A moment hierarchy for Fe₂₁Cr₄ as a 5×5 grid

Sites 1, 2, 4…10, 12, 13, 14, 16…22, 24, 25 are Fe³⁺ (s = 5/2); sites 3, 11, 15, 23 are Cr³⁺ (s = 3/2). H = Σ J Sᵢ·Sⱼ over 40 bonds (model values, cm⁻¹):
J = 50 on the path 6–7–…–10, the path 16–17–…–20, 1–2, 1–6, 2–7, 4–5, 4–9, 5–10, 7–12, 9–14, 12–17, 14–19, 16–21, 17–22, 19–24, 20–25, 21–22, 24–25
J = 30 on 8–13, 12–13, 13–14, 13–18
J = 20 on 2–3, 3–4, 3–8, 6–11, 10–15, 11–12, 11–16, 14–15, 15–20, 18–23, 22–23, 23–24
It has 5.6×10¹⁸ states and 8 site symmetries. Enclose its ground-state energy E₀.

Bounds are rounded outwards (lower ones down, upper ones up). Gaps and percentages come from the printed bounds.

Luttinger–Tisza. As a matrix, J + diag(μ) ⪰ 0 for μ = 100 on {1,5,21,25}, 113.1 on {2,4,6,10,16,20,22,24}, 91.7 on {3,11,15,23}, 200 on {7,9,17,19}, 143.1 on {8,12,14,18} and 120 on {13}. Then H + ½Σ μSᵢ² is a sum of squares, and E₀ ≥ −½Σ μ s(s+1) = −½(4×100×8.75 + 8×113.1×8.75 + 4×91.7×3.75 + 4×200×8.75 + 4×143.1×8.75 + 120×8.75) ≥ −12926. With s² instead, unentangled states have ⟨H⟩ ≥ −9154.

Or split H into solvable pieces and their symmetry images, and add up the minima. S(A) sums the spins on the sites A:
  50 S₇·S(2,6,8,12) ≥ −50×(5/2)×(10 + 1) = −1375; likewise S₉·S(4,8,10,14), S₁₇·S(12,16,18,22) and S₁₉·S(14,18,20,24)
  30 S₁₃·S(8,12,14,18) ≥ −30×(5/2)×(10 + 1) = −825
  20 S₃·S(2,4,8) ≥ −20×(3/2)×(15/2 + 1) = −255; likewise S₁₁·S(6,12,16), S₁₅·S(10,14,20) and S₂₃·S(18,22,24)
  50 S₁·S(2,6) ≥ −50×(5/2)×(5 + 1) = −750; likewise S₅·S(4,10), S₂₁·S(16,22) and S₂₅·S(20,24)
So E₀ ≥ −4×1375 − 825 − 4×255 − 4×750 = −10345. Luttinger–Tisza's optimum would make 50 S₇·S(2,6,8,12) ≈ −1750, below its minimum.

Matrix-product states of spin 3/2 keeping 10, 30, 100 and 300 multiplets (85 s) certify E₀ ≤ −9948, −10030, −10048 and −10050. From below, minimize ⟨H⟩ over moments that obey ⟨O†O⟩ ≥ 0 for O in a growing span of operators, and two commutator conditions that any ground state meets. Quadratics are Sᵢ·Sⱼ, Sᵢ×Sⱼ and the symmetric traceless tensors SᵢᵃSⱼᵇ (also with i = j). Gaps are relative to the best trial energy, −10050:
  the identity and the 25 spins, which is Luttinger–Tisza with the best μ (49 moments, <0.1 s): E₀ ≥ −12925, gap 29%
  + quadratics on the 40 bonds (512 moments, 0.4 s): E₀ ≥ −10135, gap 0.85%
  + quadratics on 102 pairs within distance 2 (1991 moments, 5 s): E₀ ≥ −10082, gap 0.32%
  + ⟨[H, Sᵢ·Sⱼ×Sₖ]⟩ = 0 on connected sites (1991 moments, 4 s): no gain at this precision
  + ⟨[O†, [H, O]]⟩ ≥ 0 on bonds (1991 moments, 6 s): no gain at this precision
So −403.3 ≤ E₀/25 ≤ −402.0. Entanglement gains at least −9154 + 10050 = 896 cm⁻¹, and the enclosure's width, 32, is 3.6% of that.

The quadratics gain 2843 in reaching −10082. That bound falls to −10316 (8% of the gain lost) without Sᵢ·Sⱼ, falls to −12106 (71% of the gain lost) without Sᵢ×Sⱼ and barely changes without the tensors.

Uncertified mean ⟨Sᵢ·Sⱼ⟩ in the last relaxation (trial state in brackets), for 68 of the 300 pairs:
  distance 1: −7.35 (−7.33) on 8 pairs like 1–2, −3.97 (−3.95) on 8 pairs like 2–3, −6.78 (−6.79) on 8 pairs like 2–7, −4.06 (−4.04) on 4 pairs like 3–8, −6.66 (−6.63) on 8 pairs like 7–8, −6.69 (−6.65) on 4 pairs like 8–13
  distance 2: 3.46 (3.47) on 8 pairs like 1–3
  distance 3: −5.05 (−5.08) on 8 pairs like 1–4
  distance 4: 4.79 (4.86) on 4 pairs like 1–5
  distance 5: −4.99 (−5.02) on 8 pairs like 1–10
The pieces' gap of 2.9% arises as the trial state's unrounded correlations give 50 S₇·S(2,6,8,12) ≈ −1342 against −1375, 30 S₁₃·S(8,12,14,18) ≈ −798 against −825, 20 S₃·S(2,4,8) ≈ −239 against −255 and 50 S₁·S(2,6) ≈ −733 against −750.

With ⟨H⟩ at most the trial energy, quadratics and commutators certify that in any ground state ⟨Sᵢ·Sⱼ⟩, averaged over the 8 pairs like 2–3, is in [−4.14, −3.7], out of [−5.25, 3.75]. Likewise 1.7 ≤ S(S+1) ≤ 14.3, so the total spin is between 3/2 and 5/2. As no loop is frustrated, Lieb–Mattis does better, and gives exactly 3/2.